Young-diagram inequalities for an SU(4) strip with three sites, one triangle and one square per cell

For each n ∈ ℤ, the sites aₙ, bₙ and cₙ have four states (colours), P swaps two sites, and

H = Σₙ [P(aₙ, bₙ) + P(aₙ, cₙ) + P(aₙ, aₙ₊₁) + P(bₙ, cₙ) + P(cₙ, aₙ₊₂)].

Bound the ground-state energy per cell, e, in exact rationals.

Bounds are rounded outwards (lower ones down, upper ones up), but values after ≈ are rounded to the nearest. The gap and percentages come from the printed bounds.

Averaged over n, let x = ⟨P(aₙ, bₙ)⟩, y = ⟨P(aₙ, cₙ)⟩, z = ⟨P(aₙ, aₙ₊₁)⟩, u = ⟨P(bₙ, cₙ)⟩ and v = ⟨P(cₙ, aₙ₊₂)⟩, so that e = x + y + z + u + v. A block here is two groups of sites, with one coupling inside each and one between them. The sum P(A) of all swaps in a group equals Σ(column − row) over the boxes of its Young diagram, which has at most four rows and is written by row lengths. The swaps across are P(A; B) = P(A ∪ B) − P(A) − P(B), and α⊗β → γ gives the diagrams of A, B and A ∪ B. A block's lowest level is a linear inequality on the means, and a linear program combines these.

Single bonds give x ≥ −1, y ≥ −1, z ≥ −1, u ≥ −1 and v ≥ −1, so e ≥ −1 − 1 − 1 − 1 − 1 = −5. Such blocks of three or four gain nothing in x, y, z, u and v alone.

Blocks of five sites:
- P(c₁, a₂, b₃, c₃; a₃) is least for [211]⊗[1] → [2111], at −5 + 2 = −3, so x + y + z + v ≥ −3 (the last optimum had −4).
Then e = (x + y + z + v) + u ≥ −3 − 1 = −4. An optimal point is x = −1, y = −1, z = −1/2, u = −1, v = −1/2. Such blocks of six gain nothing in x, y, z, u and v alone.

Bring in the uncoupled p = ⟨P(bₙ, aₙ₊₂)⟩, which must cancel in the end:
- P(c₁, a₂, b₃, c₃, a₄; a₃) is least for [221]⊗[1] → [2211], at −5 + 2 = −3, tied with [311]⊗[1] → [3111], so x + y + 2z + v ≥ −3 (was −7/2).
- P(b₁, c₁, a₂, b₃, c₃; a₃) is least for [221]⊗[1] → [2211], at −5 + 2 = −3, tied with [311]⊗[1] → [3111], so x + y + z + v + p ≥ −3.
- 2P(b₁, a₃; c₁) − P(b₁, a₃) is least for [11]⊗[1] → [111], at 2(−3 + 1) − (−1) = −3, tied with [2]⊗[1] → [21], so 2u + 2v − p ≥ −3.
Then e = (2/5)x + (2/5)(x + y + 2z + v) + (1/5)(x + y + z + v + p) + (2/5)y + (3/5)u + (1/5)(2u + 2v − p) ≥ −2/5 − 6/5 − 3/5 − 2/5 − 3/5 − 3/5 = −19/5 = −3.8. An optimal point is x = −1, y = −1, z = −1/5, u = −1, v = −3/5, p = −1/5.

Bring in the uncoupled q = ⟨P(cₙ, bₙ₊₂)⟩, r = ⟨P(aₙ, aₙ₊₂)⟩ and t = ⟨P(cₙ, cₙ₊₂)⟩, which must cancel in the end:
- 2P(a₁, c₁; b₁) − P(a₁, c₁) is least for [11]⊗[1] → [111], at 2(−3 + 1) − (−1) = −3, tied with [2]⊗[1] → [21], so 2x − y + 2u ≥ −3.
- 3P(a₁, b₁, a₃; c₁) − P(a₁, b₁, a₃) is least for [111]⊗[1] → [1111], at 3(−6 + 3) − (−3) = −6, tied with [21]⊗[1] → [211] and [3]⊗[1] → [31], so −x + 3y + 3u + 3v − p − r ≥ −6.
- 3P(c₁, b₃, c₃; a₃) − P(c₁, b₃, c₃) is least for [111]⊗[1] → [1111], at 3(−6 + 3) − (−3) = −6, tied with [21]⊗[1] → [211] and [3]⊗[1] → [31], so 3x + 3y − u + 3v − q − t ≥ −6.
- P(a₁, b₁, b₃, c₃; c₁, a₃) is least for [211]⊗[2] → [2211], at −5 + 2 − 1 = −4, tied with [22]⊗[11] → [2211], [22]⊗[2] → [222] and [31]⊗[11] → [3111], so x + 2y + u + p + q + r + t ≥ −4.
Then e = (38/77)(x + y + 2z + v) + (1/77)(x + y + z + v + p) + (10/77)(2x − y + 2u) + (6/77)(−x + 3y + 3u + 3v − p − r) + (6/77)(3x + 3y − u + 3v − q − t) + (6/77)(x + 2y + u + p + q + r + t) + (37/77)u + (1/77)(2u + 2v − p) ≥ −114/77 − 3/77 − 30/77 − 36/77 − 36/77 − 24/77 − 37/77 − 3/77 = −283/77 ≈ −3.6753. An optimal point is x = −69/77, y = −61/77, z = −25/77, u = −1, v = −51/77, p = −25/77, q = −1/7, r = −1/7, t = 1/11.

All two-group blocks of up to six among nine consecutive sites (ordered a₁, b₁, c₁, a₂, …), with 24 unknowns, stay at −283/77. The uncoupled p, q, r and t were picked with hindsight, by trying subsets of the means in this program's certificate.

From above, take products of antisymmetrized blocks. A swap is −1 inside one, and between blocks its mean is the chance of equal colours. Periods of 1, 2, 3 and 4 cells were searched.
- Single sites, repeated every two cells: give colour 1 to a₁, b₂, colour 2 to b₁, a₂ and colour 3 to c₁, c₂. Then x = 0, y = 0, z = 0, u = 0 and v = 0, so e ≤ 0.
- Pairs, repeated every two cells: antisymmetrize a₁a₂ in colours {1, 2}, b₁c₁ in colours {3, 4} and b₂c₂ in colours {3, 4}. Then x = 0, y = 0, z = (−1 + 1/2)/2 = −1/4, u = −1 and v = 0, so e ≤ −5/4 = −1.25.
- Up to four sites, repeated every three cells: antisymmetrize a₁b₁c₁ in colours {1, 2, 3}, a₂b₂c₂ in colours {1, 2, 4} and a₃b₃c₃ in colours {1, 3, 4}. Then x = −1, y = −1, z = 2/9, u = −1 and v = 2/9, so e ≤ −23/9 ≈ −2.5556.

Numerically, weighted clusters of 8 sites certify e ≥ −3.585 (0.7 s for the best cluster tried), and a matrix-product state of bond dimension 32 certifies e ≤ −2.952 (6 s). The gap between the rational bounds −283/77 and −23/9 is 1.12, about 27% of the best upper bound's depth below the infinite-temperature energy of 1.25.

The matrix-product state has x = −0.886, y = −0.834, z = −0.108, u = −0.959, v = −0.166, p = 0.149, q = 0.162, r = 0.206 and t = 0.177 (uncertified).

With coupling J on the v bonds, e = x + y + z + u + Jv. Keep to coupled pairs. Other blocks then matter too:
- P(a₁, b₂, c₂, a₃; a₂) is least for [211]⊗[1] → [2111], at −5 + 2 = −3, so x + y + 2z ≥ −3.

J | optimal x, y, z, u, v | e ≥
0 to 1/2 | −1, −1, −1/2, −1, 0 | −7/2
1/2 to 4 | −1, −1, 0, −1, −1 | −3 − J